A one-dimensional cluster A₃B₂ with contact forces

The real line holds three bosons A of mass 1 and two bosons B of mass 2. H = Σpᵢ²/2mᵢ + Σgᵢⱼδ(xᵢ − xⱼ) over ten pairs (ħ = 1), where g(AA) = −3, g(AB) = −3 and g(BB) = 1. Is A₃B₂ stable, and where is the bottom E of its spectrum?

Decimal bounds, including those on the margin of stability, are rounded outwards (lower ones down, upper ones up). Percentages come from the printed bounds.

A pair of reduced mass μ has the cusp exp(−κ|x|), with κ = −μg: κ(AA) = 3 × 1/2 = 3/2, κ(AB) = 3 × 2/3 = 2 and κ(BB) = −1 × 1 = −1. So A₂ is bound at −½ × 3/2 × 3 = −9/4 and AB is bound at −½ × 2 × 3 = −3.

Hall–Post: the internal kinetic energy is the sum of the pairs' relative ones with weights (mᵢ + mⱼ)/7, and each weight divides that pair's energy. Dropping the BB repulsion leaves E ≥ −3 × (9/4)/(2/7) − 6 × 3/(3/7) = −525/8 = −65.6250.

Barta: E is at least the least Hψ/ψ of any positive ψ. The product ψ of the ten cusps cancels every δ, and decays in each gap at the rate a = Σκ of the pairs spanning it. With vᵢ = −∂ᵢ ln ψ/mᵢ, the six orderings up to reflection have
ordering | a | v | Hψ/ψ = −Σ½mv² | probability, rounded to sum to 1
AAABB | 7, 11, 12, 5 | −7, −4, −1, 7/2, 5/2 | −49/2 − 8 − 1/2 − 49/4 − 25/4 = −103/2 | 0.1280
AABAB | 7, 11, 8, 5 | −7, −4, 3/2, 3, 5/2 | −49/2 − 8 − 9/4 − 9/2 − 25/4 = −91/2 | 0.1919
AABBA | 7, 11, 8, 7 | −7, −4, 3/2, 1/2, 7 | −49/2 − 8 − 9/4 − 1/4 − 49/2 = −119/2 | 0.1371
ABAAB | 7, 8, 8, 5 | −7, −1/2, 0, 3, 5/2 | −49/2 − 1/4 − 9/2 − 25/4 = −71/2 | 0.2639
ABABA | 7, 8, 8, 7 | −7, −1/2, 0, 1/2, 7 | −49/2 − 1/4 − 1/4 − 49/2 = −99/2 | 0.0943
BAAAB | 5, 8, 8, 5 | −5/2, −3, 0, 3, 5/2 | −25/4 − 9/2 − 9/2 − 25/4 = −43/2 | 0.1848
The least value, in AABBA, proves E ≥ −119/2 = −59.5000. The probabilities go as 1/Πa, halved for ABABA and BAAAB with no separate mirror image, and averaging with their unrounded values gives E ≤ −45391/1094 ≤ −41.4908.

The v need not be a gradient. Squaring ∂ᵢ + mᵢvᵢ proves E ≥ −max Σ½mv² whenever the separation speeds of two neighbours, before and after their exchange, add up to at least −2g: 6 for AA, 6 for AB and −2 for BB. The optimum rounds to this, with v reversed and negated in mirror images.
ordering | v | Σ½mv²
AAABB | −6.63, −3.63, −0.63, 3.23, 2.23 | 44.17115
AABAB | −6.71, −3.71, 0.56, 2.7, 3.29 | 44.1768
AABBA | −6.27, −3.27, 1.42, 0.42, 5.83 | 44.19015
ABAAB | −6.66, −1.85, −0.12, 2.88, 3.8 | 44.1947
ABABA | −6.39, −1.31, 0, 1.31, 6.39 | 44.2643
BAAAB | −4.19, −3, 0, 3, 4.19 | 44.1122
In AABBA, for instance, AA has 2 × 3 = 6, AB has 4.69 + 1.31 = 6 with ABABA, BB has 2 × (−1) = −2 and BA has 5.41 + 0.59 = 6 with AABAB. Hence E ≥ −44.2643.

For an upper bound, let the rate in a gap depend freely on the two groups that it separates: a = 6.6 for A–A₂B₂, 6.5 for B–A₃B, 10.5 for A₂–AB₂, 9.1 for AB–A₂B and 11.8 for B₂–A₃.
ordering | probability, rounded to sum to 1 | v | Σ½mv² | contacts Σga
AAABB | 0.1523 | −6.6, −3.9, −1.3, 2.65, 3.25 | 47.82 | −19.8 − 31.5 − 35.4 + 6.5 = −80.2
AABAB | 0.1975 | −6.6, −3.9, 0.7, 2.6, 3.25 | 43.82 | −19.8 − 31.5 − 27.3 − 19.5 = −98.1
AABBA | 0.1945 | −6.6, −3.9, 0.7, 1.25, 6.6 | 53.22 | −19.8 − 31.5 + 9.1 − 19.8 = −62
ABAAB | 0.2278 | −6.6, −1.25, 0, 2.6, 3.25 | 37.29 | −19.8 − 27.3 − 27.3 − 19.5 = −93.9
ABABA | 0.1122 | −6.6, −1.25, 0, 1.25, 6.6 | 46.69 | −19.8 − 27.3 − 27.3 − 19.8 = −94.2
BAAAB | 0.1157 | −3.25, −2.6, 0, 2.6, 3.25 | 27.89 | −19.5 − 27.3 − 27.3 − 19.5 = −93.6
The unrounded entries give E ≤ −43.1932, and sums of 3, 8 and 24 such functions, with identical particles told apart and then symmetrized, give −43.2846, −43.5384 and −43.5884 (6.0 s).

Against E ≤ −43.5884, relative gaps are 51% for Hall–Post, 37% for Barta and 1.4% for the unrounded v, whose bound is −44.1878 (10 ms). Dropping the BB repulsion lowers that to −46.759. Uncertified, the optimum's multipliers (and the trial state) give probability 0.202 (0.220) to ABAAB, 0.201 (0.204) to AABAB and 0.227 (0.201) to AABBA, the trial state's three likeliest orderings, while ⟨δ⟩ is 3.20 (3.16) for AA, 3.44 (3.40) for AB and 2.28 (2.57) for BB.

The same bound on the fragments gives thresholds of at least −26.2459 for B + A₃B, at least −20.0269 for A + A₂B₂, at least −14.0002 for AB + A₂B, −9 for B₂ + A₃ and at least −8.3750 for A₂ + AB₂. So A₃B₂ is stable, by at least 17.3425, or about 40% of |E|.